Exactly solvable pieces for the spin-1/2 Heisenberg model on the frustrated bilayer dice lattice, J = (1, 1, 1, 1)

Spins 1/2 sit on the infinite frustrated bilayer dice lattice. Its 2D cell has six sites (A1, A2, B1 to B4), and B1(−1,0) is B1 shifted by (−1,0) cells. Each cell's 27 bonds form four symmetry classes:
class 1, J₁ = 1: A1–B1, A1–B1(−1,0), A1–B1(−1,1), A1–B2, A1–B2(−1,0), A1–B2(0,−1), A2–B3, A2–B3(−1,0), A2–B3(0,−1), A2–B4, A2–B4(−1,0), A2–B4(−1,1) (in a layer, making separate nets)
class 2, J₂ = 1: B1–B4, B2–B3 (rungs, making dimers)
class 3, J₃ = 1: A1–A2 (rungs, making dimers)
class 4, J₄ = 1: A1–B3, A1–B3(−1,0), A1–B3(0,−1), A1–B4, A1–B4(−1,0), A1–B4(−1,1), A2–B1, A2–B1(−1,0), A2–B1(−1,1), A2–B2, A2–B2(−1,0), A2–B2(0,−1) (diagonals between the layers, making separate nets)
H = Σ J Sᵢ·Sⱼ counts each bond once, with ħ = 1. Bound the ground-state energy per site, e.

Decimal bounds are rounded outwards (lower ones down, upper ones up). Gaps and percentages come from the printed numbers.

Let cₖ be the mean of ⟨S·S⟩ over class k. The classes have 2, 1/3, 1/6 and 2 bonds per site, so e = 2c₁ + (1/3)c₂ + (1/6)c₃ + 2c₄. An operator inequality on a small piece, averaged over its symmetry copies, constrains c₁, c₂, c₃ and c₄ in any state. Minimizing e under such constraints gives a lower bound. A piece's sites are numbered as listed, and a sum of spins shares its letter with its quantum number.

Single bonds allow −3/4 ≤ c₁, c₂, c₃, c₄ ≤ 1/4, so e ≥ −27/8, with the optimum c = (−3/4, −3/4, −3/4, −3/4).

Stars.
(a) On the seven-arm star {B1, A1, A2, B4, A1(1,0), A2(1,0), A1(1,−1), A2(1,−1)}, K = S₂+…+S₈ and T = S₁+K give S₁·K = (1/2)T(T+1) − (1/2)K(K+1) − 3/8, with minimum −9/4 at (K, T) = (7/2, 3) (next −7/4 at (5/2, 2), then −5/4 at (3/2, 1)). Its bonds 1–2, 1–5, 1–7 (class 1), 1–4 (class 2) and 1–3, 1–6, 1–8 (class 4) give 3c₁ + c₂ + 3c₄ ≥ −9/4, which the last optimum's −21/4 violates.
(b) On the 13-arm star {A1, A2, B1, B2, B3, B4, B1(−1,0), B2(−1,0), B2(0,−1), B3(−1,0), B3(0,−1), B4(−1,0), B1(−1,1), B4(−1,1)}, K = S₂+…+S₁₄ and T = S₁+K give S₁·K = (1/2)T(T+1) − (1/2)K(K+1) − 3/8, with minimum −15/4 at (K, T) = (13/2, 6) (next −13/4 at (11/2, 5), then −11/4 at (9/2, 4)). Its six class-1, one class-3 and six class-4 bonds give 6c₁ + c₃ + 6c₄ ≥ −15/4, which the last optimum's −39/4 violates.
By (a) and (b), e = (1/3)(3c₁ + c₂ + 3c₄) + (1/6)(6c₁ + c₃ + 6c₄) ≥ −3/4 − 5/8 = −11/8, now at c = (−1/4, −1/2, −1/4, −1/3).

Simplices.
(c) On the triangle {A1, B2, B3}, T = S₁+S₂+S₃ gives S₁·S₂ + S₁·S₃ + S₂·S₃ = (1/2)T(T+1) − 9/8, with minimum −3/4 at T = 1/2 (next 3/4 at 3/2). Its bonds 1–2 (class 1), 2–3 (class 2) and 1–3 (class 4) give c₁ + c₂ + c₄ ≥ −3/4, which the last optimum's −13/12 violates.
(d) The triangle {A1, A2, B3} has the levels of (c). Its bonds 2–3 (class 1), 1–2 (class 3) and 1–3 (class 4) give c₁ + c₃ + c₄ ≥ −3/4, which the last optimum's −5/6 violates.
The new optimum also rests on a piece of an earlier kind.
(e) On the twelve-arm star {A1, B1, B2, B3, B4, B1(−1,0), B2(−1,0), B2(0,−1), B3(−1,0), B3(0,−1), B4(−1,0), B1(−1,1), B4(−1,1)}, K = S₂+…+S₁₃ and T = S₁+K give S₁·K = (1/2)T(T+1) − (1/2)K(K+1) − 3/8, with minimum −7/2 at (K, T) = (6, 11/2) (next −3 at (5, 9/2), then −5/2 at (4, 7/2)). Its six class-1 and six class-4 bonds give 6c₁ + 6c₄ ≥ −7/2, which the last optimum's −7/2 just meets.
By (e), (c) and (d), e = (1/4)(6c₁ + 6c₄) + (1/3)(c₁ + c₂ + c₄) + (1/6)(c₁ + c₃ + c₄) ≥ −7/8 − 1/4 − 1/8 = −5/4, now at c = (−1/4, −1/6, −1/6, −1/3).

Complete multipartite pieces gain nothing, as c = (−1/4, −1/6, −1/6, −1/3) still satisfies all 9 inequalities kept for these pieces, which aren't listed here.

Pieces with weighted inner bonds.
(f) On the 8-site piece {B1, B4, A1, A2, A1(1,0), A2(1,0), A1(1,−1), A2(1,−1)}, K = S₁+S₂, L = S₃+…+S₈ and T = K+L give K·L + 4S₁·S₂ = (1/2)T(T+1) − (1/2)L(L+1) + (3/2)K(K+1) − 3, with minimum −3 at (K, L, T) = (0, 0, 0), (0, 1, 1), (0, 2, 2), (0, 3, 3) and (1, 3, 2) (next −2 at (1, 2, 1)). Its six class-1, one class-2 and six class-4 bonds, counted with their weights, give 6c₁ + 4c₂ + 6c₄ ≥ −3, which the last optimum's −25/6 violates.
(g) On the 8-site piece {B1, B4, A1, A2, A1(1,0), A2(1,0), A1(1,−1), A2(1,−1)}, K = S₃+S₄, L = S₅+S₆, M = S₇+S₈, N = K+L+M and T = S₁+S₂+N give S₁·S₂ + S₁·N + S₂·N + S₇·S₈ + S₅·S₆ + S₃·S₄ = (1/2)T(T+1) − (1/2)N(N+1) + (1/2)M(M+1) + (1/2)L(L+1) + (1/2)K(K+1) − 3, with minimum −3 at (K, L, M, N, T) = (0, 0, 0, 0, 0), (0, 0, 1, 1, 0), (0, 1, 1, 2, 1) and (1, 1, 1, 3, 2) (next −2), up to swapping like groups of sites. Its six class-1, one class-2, three class-3 and six class-4 bonds give 6c₁ + c₂ + 3c₃ + 6c₄ ≥ −3, which the last optimum's −25/6 violates.
By (e), (f) and (g), e = (5/24)(6c₁ + 6c₄) + (5/72)(6c₁ + 4c₂ + 6c₄) + (1/18)(6c₁ + c₂ + 3c₃ + 6c₄) ≥ −35/48 − 5/24 − 1/6 = −53/48, now at c = (−31/96, 1/8, 1/8, −25/96).

Trial states give upper bounds.
Put B1, B2, B3 and B4 down and A1 and A2 up in every cell. Then 12 of 12, 0 of 2, 0 of 1 and 12 of 12 bonds are antiparallel, so c = (−1/4, 1/4, 1/4, −1/4) and e ≤ −7/8 = −0.875.
On each antiparallel bond, with i up and j down, now apply exp(−2iθ SˣᵢSʸⱼ), and write s = sin θ, u = cos θ. These gates commute, and a partner of spin S shortens a site's mean spin by u^(2S). Summing 2S over a site's partners gives m = 12 (A1, A2) and 6 (B1, B2, B3, B4). With g = uᵐ⁻¹, a gated bond's ⟨S·S⟩ is multiplied by gᵢgⱼ + s(gᵢ + gⱼ), and any other's by u^(2S) for each partner that its ends don't share:
  c₁ = −(1/4)u¹⁶ − (1/4)su⁵ − (1/4)su¹¹
  c₂ = 1/4
  c₃ = 1/4
  c₄ = −(1/4)u¹⁶ − (1/4)su⁵ − (1/4)su¹¹
At s = 0.12, c ≈ (−0.27924, 0.25, 0.25, −0.27924) and e ≤ −0.9919.

Each row keeps the pieces above it, except in the last column. Gaps run from the exact fractions above to the −0.9919 of the gated state, relative to its magnitude.
pieces added | inequalities kept for these pieces (the strongest for each left side) | e ≥ | gap | e ≥ from these and single bonds
single bonds | 8 | −3.3750 | 240% | −3.3750
stars | 25 | −1.3750 | 39% | −1.3750
simplices | 3 | −1.2500 | 26% | −1.8750
complete multipartite pieces | 9 | −1.2500 | 26% | −1.5278
pieces with weighted inner bonds | 166 | −1.1042 | 11% | −1.2084
The last column also rests on:
  c₂ + c₃ + 2c₄ ≥ −2, from equal weights on the square {A1, B1, A2, B4} (opposite corners first)
  2c₁ + c₂ + c₃ ≥ −2, from equal weights on the square {A1, B3, A2, B2} (opposite corners first)
  12c₁ + 12c₄ ≥ −7, from equal weights on the complete bipartite graph of 2 + 12 sites {A1, A2, B1, B2, B3, B4, B1(−1,0), B2(−1,0), B2(0,−1), B3(−1,0), B3(0,−1), B4(−1,0), B1(−1,1), B4(−1,1)}
  for simplices, e = (3/2)(−c₂) + (11/6)(c₁ + c₂ + c₄) + (1/6)(c₁ + c₃ + c₄) ≥ −3/8 − 11/8 − 1/8 = −15/8
  for complete multipartite pieces, e = (1/6)c₂ + (1/12)(c₂ + c₃ + 2c₄) + (1/12)(2c₁ + c₂ + c₃) + (11/72)(12c₁ + 12c₄) ≥ −1/8 − 1/6 − 1/6 − 77/72 = −55/36
  for pieces with weighted inner bonds, e = (5/6)(−c₂) + (5/18)(6c₁ + 4c₂ + 6c₄) + (1/18)(6c₁ + c₂ + 3c₃ + 6c₄) ≥ −5/24 − 5/6 − 1/6 = −29/24
Of the inequalities kept in all rows together, 193 aren't printed above, as no bound in the table needs them.

So −1.1042 ≤ e ≤ −0.9919. The gated state leaves slack 0.1491 in (e), 0.6491 in (f) and 0.6491 in (g). Multiplied by 5/24, 5/72 and 1/18, that is 28%, 40% and 32% of the gap of 0.1123. With e ≤ −0.9919, single bonds and the lettered inequalities force c₂ ≥ −0.010; c₃ ≥ −0.010.

Varying J₂ alone needs no new inequality. The bound is then a broken line:
J₂ | optimal c | e ≥
0 to 1/6 | (−17/54, 1/4, 1/12, −29/108) | −83/72 + (1/12)J₂
1/6 to 2 | (−31/96, 1/8, 1/8, −25/96) | −55/48 + (1/24)J₂